Weighted clusters for the spin-1/2 Heisenberg model on the kagome lattice with fully connected hexagons, J = (1, 1, 1)

Spins 1/2 sit on the infinite kagome lattice with fully connected hexagons. Its 2D cell has three sites (A1 to A3), and A2(0,−1) is A2 shifted by (0,−1) cells. Each cell's 15 bonds form three symmetry classes:
class 1, J₁ = 1: A1–A2, A1–A2(0,−1), A1–A3, A1–A3(1,−1), A2–A3, A2–A3(1,0) (making a connected net)
class 2, J₂ = 1: A1–A2(−1,0), A1–A2(1,−1), A1–A3(1,0), A1–A3(0,−1), A2–A3(0,1), A2–A3(1,−1) (second neighbours, making separate nets)
class 3, J₃ = 1: A1–A1(1,0), A2–A2(1,−1), A3–A3(0,1) (diameters of the hexagons, making chains)
H = Σ J Sᵢ·Sⱼ counts each bond once, with ħ = 1. Bound the ground-state energy per site, e.

Bounds are rounded outwards (lower ones down, upper ones up), and a tiny safety margin can shift even round values. Gaps and percentages come from the printed numbers.

Let c₁, c₂, c₃ be the means of ⟨S·S⟩ over each class. Then e = 2c₁ + 2c₂ + c₃. Adding angular momenta shows 4c₁ + 4c₂ + 2c₃ ≥ −3/2 on a 5-site simplex (A1, A3, A1(−1,0), A2(−1,0), A3(0,−1)). Multiplying by 0.5 gives e ≥ −0.7500.

Any state bounds e from above. These repeat a unit along the given cell vectors, perhaps with commuting or disjoint gates on top, so that interval arithmetic can evaluate them on the infinite lattice.
optimized unit | repeated by | e ≤
three unentangled spins | (1,0) (0,1) | −0.25 + 10⁻⁶
three spins with 15 commuting gates exp(−iθSᶻSᶻ), one a bond, in local axes | (1,0) (0,1) | −0.4131
one 15-site cluster | (2,−3) (1,1) | −0.4748
one 12-site cluster joined by three 4-site gates | (2,−2) (1,1) | −0.4896

For Anderson's cluster bound, spread one cell's total couplings, 6 for c₁, 6 for c₂ and 3 for c₃, over the matching terms in a cluster, to make an operator W. Averaged over its symmetry copies, ⟨W⟩ = 3e in the ground state, so e ≥ λ/3 for its lowest eigenvalue λ. The weights can be tuned, and other terms added with weights that cancel over equivalent places, since neither changes that average. These are six of 50 clusters tried with tuned weights, each the best trade-off of bound and simplicity in its size range, except IV, picked as a weaker contrast:
I, a 5-site simplex: A1, A3, A1(−1,0), A2(−1,0), A3(0,−1)
II, a tetrahedron with four of its 20 neighbours: A1, A2, A1(1,0), A2(1,−1), A3(1,0), A3(1,−1), A3, A3(2,−1)
III, A1 with its ten neighbours: A1, A1(1,0), A1(−1,0), A2, A3, A2(0,−1), A3(1,−1), A2(−1,0), A3(1,0), A3(0,−1), A2(1,−1)
IV, a 6-site simplex with six of its 24 neighbours: A1, A3, A1(−1,0), A2(−1,0), A2(0,−1), A3(0,−1), A2, A1(0,−1), A3(−1,0), A1(−1,1), A2(−1,−1), A3(1,−1)
V, A1 with its ten neighbours and two further sites: A1, A1(1,0), A1(−1,0), A1(2,0), A1(−2,0), A2, A3, A2(0,−1), A3(1,−1), A2(−1,0), A3(1,0), A3(0,−1), A2(1,−1)
VI, A1 with its ten neighbours and four further sites: A1, A1(1,0), A1(−1,0), A2, A3, A2(0,−1), A3(1,−1), A2(−1,0), A3(1,0), A3(0,−1), A2(1,−1), A3(0,1), A2(−1,1), A2(1,−2), A3(1,−2)

The table has certified lower bounds on e, with the number of free weights in brackets. The gap is from a row's best bound to the best trial state's energy, relative to that energy's magnitude, 0.4896.
cluster | sites | bonds by class | equal weights | tuned weights | added pair terms | added four-site terms | gap | seconds
I | 5 | 4+4+2 | −0.7501 | −0.7501 (3) | none free | −0.7501 (4) | 53% | <0.1
II | 8 | 10+6+3 | −1.0629 | −0.7501 (4) | none free | −0.7501 (13) | 53% | 0.3
III | 11 | 14+12+6 | −0.7523 | −0.6001 (7) | −0.6001 (9) | −0.5992 (56) | 22% | 1
IV | 12 | 18+12+3 | −1.2569 | −0.7501 (2) | none free | −0.7501 (5) | 53% | 0.6
V | 13 | 14+12+8 | −0.8314 | −0.6001 (8) | −0.6001 (13) | not run | 23% | 2
VI | 15 | 16+16+10 | −0.7876 | −0.6001 (10) | −0.6000 (21) | not run | 23% | 37
On III, tuned weights close 58% of the gap from −0.7523, added pair terms none and added four-site terms 0.34%. The 11 sites of III beat the 12 of IV by 0.1509.

Number the sites of III from 1 to 11. Each row's terms share its weight evenly.
for | terms | equal weight | mean in a ground state of that W | tuned weight
c₁ | 1–4, 1–5, 1–6, 1–7 | 12/7 | −0.011 | 3.6
c₁ | 2–9, 2–11, 3–8, 3–10 | 12/7 | 0.007 | 1.2
c₁ | 4–5, 6–7 | 6/7 | −0.439 | 0
c₁ | 4–9, 5–8, 6–10, 7–11 | 12/7 | 0.157 | 1.2
c₂ | 1–8, 1–9, 1–10, 1–11 | 2 | −0.010 | 3.6
c₂ | 2–4, 2–7, 3–5, 3–6 | 2 | −0.073 | 1.2
c₂ | 4–7, 5–6 | 1 | −0.404 | 0.6
c₂ | 8–10, 9–11 | 1 | −0.681 | 0.6
c₃ | 1–2, 1–3 | 1 | −0.458 | 1.8
c₃ | 4–11, 5–10, 6–8, 7–9 | 2 | −0.217 | 1.2
Equal weights let c₂ be −0.681 on 8–10 but −0.010 on the equivalent 1–8. Tuning gives these two terms the weights 0.30 and 0.90, and both means become −0.142 in a mixture of the tuned W's lowest states. For total Sᶻ = 1/2, 3/2, 5/2, 7/2, 9/2, W's lowest levels are −1.8000, −1.8000, −1.8000, −1.5000, −1.2000, and no other sector goes below the least of them. With these rounded weights, interval Cholesky factorization proves W ≥ −1.8001, so e ≥ −0.6001.

The best lower bound is the table's entry for III with added four-site terms, whose certificate isn't printed. So −0.5992 ≤ e ≤ −0.4896, which is 0.2396 to 0.3492 below the unentangled state's −0.25.
uncertified mean | optimum of cluster III | best trial state | difference × coefficient in e
c₁ | −0.1033 | −0.1192 | −0.0318
c₂ | −0.1304 | −0.0695 | 0.1218
c₃ | −0.1318 | −0.1124 | 0.0194
The last column adds up to 0.1094, which differs from cluster III's gap of 0.1096 owing to rounding.

Retuning cluster III, without added terms, at other values of J₃ gives these bounds, beside its uncertified means:
J₃ | e ≥ | c₁ | c₂ | c₃
0.25 | −0.7142 | −0.18 | −0.20 | 0.23
0.5 | −0.6607 | −0.18 | −0.20 | 0.19
0.75 | −0.6188 | −0.17 | −0.20 | 0.14
1.25 | −0.6972 | −0.04 | −0.06 | −0.41
1.5 | −0.8044 | −0.03 | −0.04 | −0.45
2 | −1.0363 | −0.02 | −0.02 | −0.47
Used as a trial state at another J₃, the original ground state has energy e + (c₃)(J₃ − 1), which can't be below that row's bound. Since e ≤ −0.4896, J₃ = 2 gives c₃ ≥ (−1.0363 + 0.4896)/1 ≥ −0.547.